A ±J spin glass on the Shastry–Sutherland lattice, repeating every 16 sites

The infinite Shastry–Sutherland lattice has sites (1,−2), (−2,−1), (2,1), (−1,2), repeated with periods (6,0) and (0,6), with metric R² = x² + y². Spins σ = ±1 have H = −Σ J σσ′, with bonds on the pairs at R² = 8 and those at 10. The couplings have periods (12,0) and (0,12). A cell's sites are a (1,−2), b (7,−2), c (−2,−1), d (4,−1), e (2,1), f (8,1), g (−1,2), h (5,2), i (1,4), j (7,4), k (−2,5), l (4,5), m (2,7), n (8,7), o (−1,8), p (5,8). Two letters name a bond, which may cross into the next cell. Unless listed, J = 1.

Sample 1: J = −1 on bc, bf, de, dp, eg, fh, gi, gk, hj, hl, im, jk, ko, mp, no.
Sample 2: J = −1 on bp, de, dh, dp, fj, hl, im, jk, ko, np.
Sample 3: J = −1 on ao, bd, cg, co, dp, eg, eh, gk, ik, il, kn.
Sample 4: J = −1 on ac, bp, dp, eg, eh, ei, fj, il, jl, kn, lp, mo, mp.

Bound each sample's ground-state energy per cell, E₀, over all configurations of the infinite lattice.

Per cell, E = −S + 2W, where S is the sum of the strengths |J|, and W is that sum over the broken (positive) terms. A loop with a negative product of J is frustrated: it must break a bond. If such loops are weighted so that those through each term add to at most its strength, their total weight is at most W. Those tried here repeat no letter, and loops must close in the infinite lattice.

Sample 1 has S = 40. Its shortest candidates have 3 terms (ade, bdp, deh, ilm, jkn, lmp), and the best weights give W ≥ 4. Breaking bd, de, jk, lm in every cell would pay for these, but gives acge no break. Allowing up to 4, 5 terms (10, 24 candidates) gives 5, 6.
The certificate puts weight 1/2 on ade, deh, ilm, lmp, acge, bdpn, ehli, jkon, adbpm, bfhdp, fgknj, jknpl. So E₀ ≥ −40 + 2·6 = −28.
Setting σ = +1 only on b, e, h, i, k, n, p breaks ae, bd, dh, il, jn, lp, so W = 6 and E₀ = −28. The shortest loops proved 67% of W. A ground state can break terms with spare strength only at zero density, and here these are ac, am, ao, bc, bf, bn, cf, cg, co, eg, ei, fg, fh, fj, gi, gk, hj, hl, ik, im, jl, ko, mo, no.

Sample 2 has S = 40. Its shortest candidates have 3 terms (ade, fhj, hjl, ilm, jkn, kno), and the best weights give W ≥ 4. Breaking ad, hj, il, kn in every cell would pay for these, but gives bdhf no break. Allowing up to 4 terms (12 candidates) gives 5.
The certificate puts weight 1 on ade, fhj, ilm, kno, jlpn. So E₀ ≥ −40 + 2·5 = −30.
Setting σ = +1 only on b, d, f, l, m, o, p, and reversing all spins with each step of (12,0) or (0,12), breaks ad, fh, il, jl, kn, so W = 5 and E₀ = −30. The shortest loops proved 80% of W. Strength is spare on ac, am, ao, bc, bd, bf, bn, bp, cf, cg, co, dh, dp, eg, eh, ei, fg, gi, gk, hl, ik, jk, mo, mp.

Sample 3 has S = 40. Its shortest candidates have 3 terms (amo, cfg, deh, egi, ilm, jkn, kno), and the best weights give W ≥ 6. Breaking am, cf, de, eg, il, kn in every cell would pay for these, but gives adhe no break. Allowing up to 4 terms (17 candidates) gives 7.
The certificate puts weight 1 on amo, cfg, deh, egi, ilm, jkn, bcon. So E₀ ≥ −40 + 2·7 = −26.
Setting σ = +1 only on a, c, d, e, g, i, and reversing all spins with each step of (12,0), breaks am, cg, dh, eg, im, jk, no, so W = 7 and E₀ = −26. The shortest loops proved 86% of W. Strength is spare on ac, ad, ae, bd, bf, bp, dp, fh, fj, gk, hj, hl, ik, jl, ko, lp, mp, np.

Sample 4 has S = 40. Its shortest candidates have 3 terms (aco, amo, bnp, deh, fhj, hjl, ilm, jkn, kno), and the best weights give W ≥ 6. Breaking ao, bn, de, hj, il, kn in every cell would pay for these, but gives adhe no break. Allowing up to 4 terms (15 candidates) gives 7.
The certificate puts weight 1 on aco, bnp, deh, hjl, ilm, kno, fgkj. So E₀ ≥ −40 + 2·7 = −26.
Setting σ = +1 only on c, g, i, k, o, p, and reversing all spins with each step of (12,0), breaks ao, eh, fj, im, jl, kn, np, so W = 7 and E₀ = −26. The shortest loops proved 86% of W. Strength is spare on ad, ae, am, bc, bd, bf, cf, cg, dp, eg, ei, fh, gi, ik, jn, lp, mo, mp.

All this took 0.3 s, with the cell's loops already listed.